Josephson array at offset charge 1/2 on the two-leg ladder: moment bootstrap

On the infinite two-leg ladder, each site has a phase θ and an integer charge n = −i∂/∂θ. A site has 2 leg bonds and 1 rung bond. With ν = n − 1/2 and θ_ij = θ_i − θ_j,
H = ½ Σ ν_i² − (1/3) Σ_leg cos θ_ij − Σ_rung cos θ_ij.
Bound the ground-state energy per site, e.

Bounds and proved ranges are rounded outwards (lower ends down, upper ends up). Gaps come from the rounded bounds.

A first lower bound is an uncertainty relation. Let C + iS = (1/3) Σ_leg exp i(θ − θ_j) + exp i(θ − θ_rung) around a site, so that C² + S² ≤ 25/9. For A = ν − i(1/2)S, A†A ≥ 0 reads ν² ≥ ½C − ¼S². A site's energy is at least ½ν² − ½C ≥ (1/8)C² − ¼C − 25/72, so e ≥ −17/36. Using instead ν² ≥ 1/4 and C ≤ 5/3 gives −17/24.

Trial states give the upper bounds −0.2438 from a mean-field product with ⟨n⟩ = 0.50 and |⟨exp iθ⟩| = 0.75; −0.2805 from a product of clusters of 4 sites; −0.2802, −0.2896, −0.2907 and −0.2909 from matrix-product states of bond dimension 2, 4, 8 and 12.

The bootstrap works with the moments of a large periodic lattice's ground state, which stays a ground state when averaged over the space group, complex conjugation, the global phase and (θ, ν) → (−θ, −ν). Let 1 be a neighbour of site 0 across a leg bond and 2 be a neighbour across a rung bond, with a prime for another such neighbour, and average over the choices. Products are Weyl-ordered. Then
e = ½⟨ν²⟩ − (1/3)⟨cos(θ₀ − θ₁)⟩ − ½⟨cos(θ₀ − θ₂)⟩.
Minimizing this under constraints that the ground state obeys gives a lower bound. For any operators O, the matrix ⟨O†O′⟩ is positive (positivity), and ⟨[H, O]⟩ = 0 (stationarity). As no O can lower the energy, the matrix G(O, O′) = ½⟨O†[H, O′] + O′†[H, O]⟩ is positive too (stability). For example,
⟨[H, ν₀ exp i(θ₀ − θ₁)]⟩ = −1/6 − (1/6)⟨cos(θ₁ − θ₁′)⟩ − ½⟨cos(θ₁ − θ₂)⟩ − ⟨ν₀ν₁ cos(θ₀ − θ₁)⟩ + ⟨ν₀² cos(θ₀ − θ₁)⟩ + (1/6)⟨cos(2θ₀ − 2θ₁)⟩ + (1/6)⟨cos(2θ₀ − θ₁ − θ₁′)⟩ + ½⟨cos(2θ₀ − θ₁ − θ₂)⟩ = 0
⟨[H, ν₀ exp i(θ₀ − θ₂)]⟩ = −1/2 − (1/3)⟨cos(θ₁ − θ₂)⟩ − ⟨ν₀ν₂ cos(θ₀ − θ₂)⟩ + ⟨ν₀² cos(θ₀ − θ₂)⟩ + ½⟨cos(2θ₀ − 2θ₂)⟩ + (1/3)⟨cos(2θ₀ − θ₁ − θ₂)⟩ = 0
G(ν, ν) = (1/3)⟨cos(θ₀ − θ₁)⟩ + ½⟨cos(θ₀ − θ₂)⟩
G(exp(iθ), exp(iθ)) = 1/2
G(ν exp(iθ), ν exp(iθ)) = 1/8 + (3/2)⟨ν²⟩ + (1/3)⟨cos(θ₀ − θ₁)⟩ + ½⟨cos(θ₀ − θ₂)⟩
G(exp(iθ), ν exp(iθ)) = 1/4 + ⟨ν²⟩

The first rung is positivity for the operators 1, ν₀, and ν_j and exp ±iθ_0j for the 3 neighbours j of site 0. Later rungs add stationarity and stability, which grow with the moments in use, and these groups of operators (not counting any that the first rung has):
phases (28 operators): exp iθ within seven steps
far (48 operators): ν and exp iθ_ij on bonds with an end within three steps
two-step (14 operators): exp iθ_ik for two-step paths ijk that contain site 0
doubles (24 operators): exp 2iθ_ij on bonds at site 0, and exp ±i(θ_ji + θ_jk) for paths ijk that contain site 0
kicks (20 operators): exp iθ_i times 1, ν_i, ν_j or exp iθ_ij on the same bonds
currents (12 operators): ν_i exp ±iθ_ij there
integers: ⟨O†N(N − 1)O′⟩ is positive for phase factors O, as N = n₀ or n₀ + n_j is a whole number
Each dual certificate is checked in interval arithmetic. Its residual is controlled by a priori bounds from ⟨ν²⟩ ≤ 2.0, which holds because e is at most the energy of n = 0.

Each row keeps the earlier constraints. Where there was a choice, the first column shows the gap that each candidate would leave, and the best was taken. Gaps to −0.2909 are relative to the best trial state's gain over the state n = 0, which is 1/8 + 0.2909 = 0.4159.
gap if added | added | moments | largest matrix | e ≥ | gap | seconds (other candidates excluded)
– | first rung | 13 | 11 | −0.4099 | 29% | 0.02
phases 29%, far 23%, two-step 22%, doubles 16%, kicks 15%, currents 15%, integers 29%, stationarity 29%, stability 29% | kicks | 40 | 20 | −0.3545 | 15% | 0.01
phases 12%, far 12%, two-step 14%, doubles 15%, currents 15%, integers 15%, stationarity 15%, stability 14% | phases | 100 | 44 | −0.3401 | 12% | 0.05
far 11%, two-step 12%, doubles 12%, currents 12%, integers 12%, stationarity 12%, stability 11% | far | 161 | 59 | −0.3379 | 11% | 0.09
two-step 11%, doubles 11%, currents 10%, integers 11%, stationarity 11%, stability 11% | currents | 190 | 71 | −0.3345 | 10% | 0.1
two-step 9.8%, doubles 8.1%, integers 8.7%, stationarity 8.8%, stability 8.0% | stability | 451 | 71 | −0.3243 | 8.0% | 0.4
two-step 7.7%, doubles 6.7%, integers 7.6%, stationarity 7.6% | doubles | 706 | 95 | −0.3189 | 6.7% | 0.9
two-step 6.5%, integers 6.5%, stationarity 6.5% | integers | 715 | 95 | −0.3178 | 6.5% | 1
two-step 6.2%, stationarity 6.3% | two-step | 816 | 109 | −0.3167 | 6.2% | 1
– | stationarity | 816 | 109 | −0.3161 | 6.1% | 2
The last rung has 111 stationarity equations. Its gap is 7.5% without currents, 7.2% without far, 6.9% without doubles, 6.8% without stability, 6.3% without integers, 6.3% without two-step, 6.2% without stationarity and still 6.1% without kicks or without phases.

Some optimal moments of the first and last rungs follow. They are uncertified, and quantities at an optimum use their unrounded values. Extremizing a moment on the last rung, with the energy held below the best trial state's, proves a range for it. A dash marks a first-rung moment that isn't in e.
moment | first rung | last rung | proved range
⟨ν²⟩ | 0.31 | 0.44 | 0.39 to 0.55
⟨cos(θ₀ − θ₁)⟩ | 0.65 | 0.59 | 0.44 to 0.65
⟨cos(θ₀ − θ₂)⟩ | 0.692 | 0.682 | 0.605 to 0.704
⟨ν₀ν₁⟩ | – | −0.06 | −0.14 to 0.01
⟨cos(2θ₀ − 2θ₁)⟩ | – | 0.11 | 0.004 to 0.18
At the last optimum, G(exp(iθ), ν exp(iθ))² ≤ G(exp(iθ), exp(iθ)) G(ν exp(iθ), ν exp(iθ)) reads 0.690² ≤ 0.500 × 1.32. In all, −0.3161 ≤ e ≤ −0.2909. Fitted to the last rung's moments, the operator A ≈ ν₀ − 0.37i Σ_leg sin θ_0j − 0.7i Σ_rung sin θ_0j + 0.059i Σ_leg sin 2θ_0j + 0.1i Σ_rung sin 2θ_0j has ⟨A†A⟩ = 0.021 before rounding, against 0.44 for its first term alone, so its square is a nearly tight constraint.

With kicks, phases, far, currents and stability added, at other Josephson couplings:
factor | e ≥ | trial state's e | ⟨ν²⟩
1/4 | −0.023 | 0.046 | 0.01 to 0.32
1/2 | −0.095 | −0.053 | 0.04 to 0.41
2 | −0.906 | −0.885 | 0.56 to 0.80
4 | −2.223 | −2.179 | 0.88 to 1.16